Grand potential of free fermions on a two-dimensional net with coordination 4 and 5 at T = 1/2

The infinite net has sites A, B and C in each cell (r₁,r₂). The bonds are A–B, A–B(1,0), A–C, A–C(0,−1), A–C(−1,−1), B–C, B–C(−1,0) and their translates, where a bare letter means cell 0. Spinless fermions hop with the one-particle matrix h, whose elements are −1 on every bond, with site energies −1 measured from the chemical potential. With Boltzmann's constant 1, bound W = −1/2 − T ln 2 − Ω, where Ω is the grand potential per site.

Bounds are rounded outwards (lower ones down, upper ones up), and the gaps between them come from the printed numbers.

Over h's eigenvalues ε, Ω = ⟨ε⟩/2 − T⟨ln 2cosh(ε/2T)⟩. So W is the mean of g(x) = (1/2) ln cosh(√x) over the spectrum of x = h². As a sum of T ln(1 + x/ν²) over Matsubara frequencies ν, g has derivatives of alternating sign. The largest absolute row sum of h is 6, so x ≤ 36.

Summing the squares in a row of hᵏ gives the diagonal of h²ᵏ.
At A and C, h²: 6×1² = 6; h⁴: 6² + 4² + 2×3² + 5×2² + 8×1² = 98; h⁶: 20² + 18² + 2×16² + 2×14² + 3×8² + 2×7² + 4×6² + 2×4² + 4×3² + 2×2² + 10×1² = 2148.
At B, h²: 5×1² = 5; h⁴: 5² + 4×3² + 4×2² + 4×1² = 81; h⁶: 17² + 4×16² + 4×8² + 4×4² + 8×3² + 2×2² + 8×1² = 1721; h⁸: 81² + 4×69² + 2×48² + 2×46² + 4×28² + 8×18² + 2×16² + 4×9² + 6×6² + 4×4² + 4×3² + 8×1² = 41333.

For k = 0, 1, …, the moments mₖ = ⟨xᵏ⟩ begin 1, 17/3, 277/3, 6017/3, 147317/3, 3844957/3, 104458897/3, 2917419949/3. The means of (36 − x)xᵏ begin 91/3, 335/3, 3955/3, 69295/3, 1458455/3, 33959555/3.

A Gauss, Radau or Lobatto rule replaces the spectrum by a few weighted nodes with the same moments up to order K, fixing none, one or both ends of x's range as nodes. The others are the roots of a polynomial that is orthogonal under the weight which vanishes at those ends. The rule integrates a Hermite interpolant of g, whose remainder has one sign, so rules with a node at 0 give lower bounds and the others upper bounds.
K = 1: Lobatto gives (91/108) g(0) + (17/108) g(36), so W ≥ 0.417.
   Gauss gives g(17/3), so W ≤ 0.848.
K = 2: Radau gives (542/831) g(0) + (289/831) g(277/17), so W ≥ 0.581.
   Radau gives 0.9386 g(335/91) + (542/8823) g(36) ≈ 0.5851 + 0.1630, so W ≤ 0.749.
K = 3: Lobatto gives 0.5799 g(0) + 0.3909 g(791/67) + (142/4863) g(36) ≈ 0 + 0.536 + 0.077, so W ≥ 0.613.
   Gauss, from the roots of 271x² − 6671x + 12780, gives 0.82511 g(2.0939) + 0.1749 g(22.52) ≈ 0.3332 + 0.3544, so W ≤ 0.688.
K = 4: Radau, from the roots of 639x² − 20942x + 115063, gives 0.4814 g(0) + 0.4098 g(6.982) + 0.10878 g(25.791) ≈ 0 + 0.4004 + 0.2385, so W ≥ 0.638.
   Radau, from the roots of 6192x² − 124523x + 189295, gives 0.77677 g(1.6566) + 0.2084 g(18.45) + 0.01485 g(36) ≈ 0.2592 + 0.3754 + 0.0394, so W ≤ 0.674.
K = 5: Lobatto, from the roots of 75718x² − 2145207x + 9663925, gives 0.4410 g(0) + 0.4173 g(5.620) + 0.13392 g(22.712) + 0.007773 g(36) ≈ 0 + 0.3518 + 0.2727 + 0.0206, so W ≥ 0.645.
   Gauss, from the roots of 166178x³ − 6806445x² + 63408187x − 64148980, gives 0.6952 g(1.150) + 0.2296 g(12.13) + 0.07522 g(27.68) ≈ 0.1703 + 0.3204 + 0.1718, so W ≤ 0.663.

Gaps are relative to the last row's midpoint, W ≈ 0.654, and some odd K are skipped.
K | W ≥ | W ≤ | gap/W
6 | 0.6504 | 0.6593 | 1.4%
7 | 0.6517 | 0.6562 | 0.69%
8 | 0.6529 | 0.6554 | 0.38%
10 | 0.65372 | 0.65438 | 0.10%
12 | 0.65397 | 0.65416 | 0.029%
14 | 0.654034 | 0.654089 | 0.0084%
16 | 0.654050 | 0.654067 | 0.0026%
18 | 0.6540552 | 0.6540603 | 0.00078%
20 | 0.6540568 | 0.6540584 | 0.00024%
These rules and 20 exact moments took 0.2 s. The high-temperature series begins 17/12 − 277/72 + 6017/270 − 2504389/15120 ≈ −145.8, with growing terms. Over a range of T, K = 8 gives:
T | W ≥ | W ≤
2 | 0.309132 | 0.309133
1 | 0.488677 | 0.488714
1/2 | 0.6529 | 0.6554
1/4 | 0.762 | 0.781
1/8 | 0.819 | 0.861

Now reverse the hopping's sign on the B–C(−1,0) bonds.
At A, h²: 6×1² = 6; h⁴: 6² + 3² + 5×2² + 9×1² = 74; h⁶: 16² + 14² + 3×12² + 8² + 2×6² + 5² + 3×4² + 6×2² + 15×1² = 1132.
At B, h²: 5×1² = 5; h⁴: 5² + 2×3² + 2² + 6×1² = 53; h⁶: 14² + 13² + 12² + 8² + 2×6² + 2×4² + 4×2² + 16×1² = 709.
At C, h²: 6×1² = 6; h⁴: 6² + 3² + 4×2² + 9×1² = 70; h⁶: 16² + 4×12² + 2×6² + 5² + 3×4² + 4×2² + 15×1² = 1008.
The moments become 1, 17/3, 197/3, 2849/3, 45365/3, 766277/3, …, first differing at m₂. With the same K for both models, it takes K = 4 to prove that this lowers Ω, by W ≥ 0.708 against the old bound, W ≤ 0.674.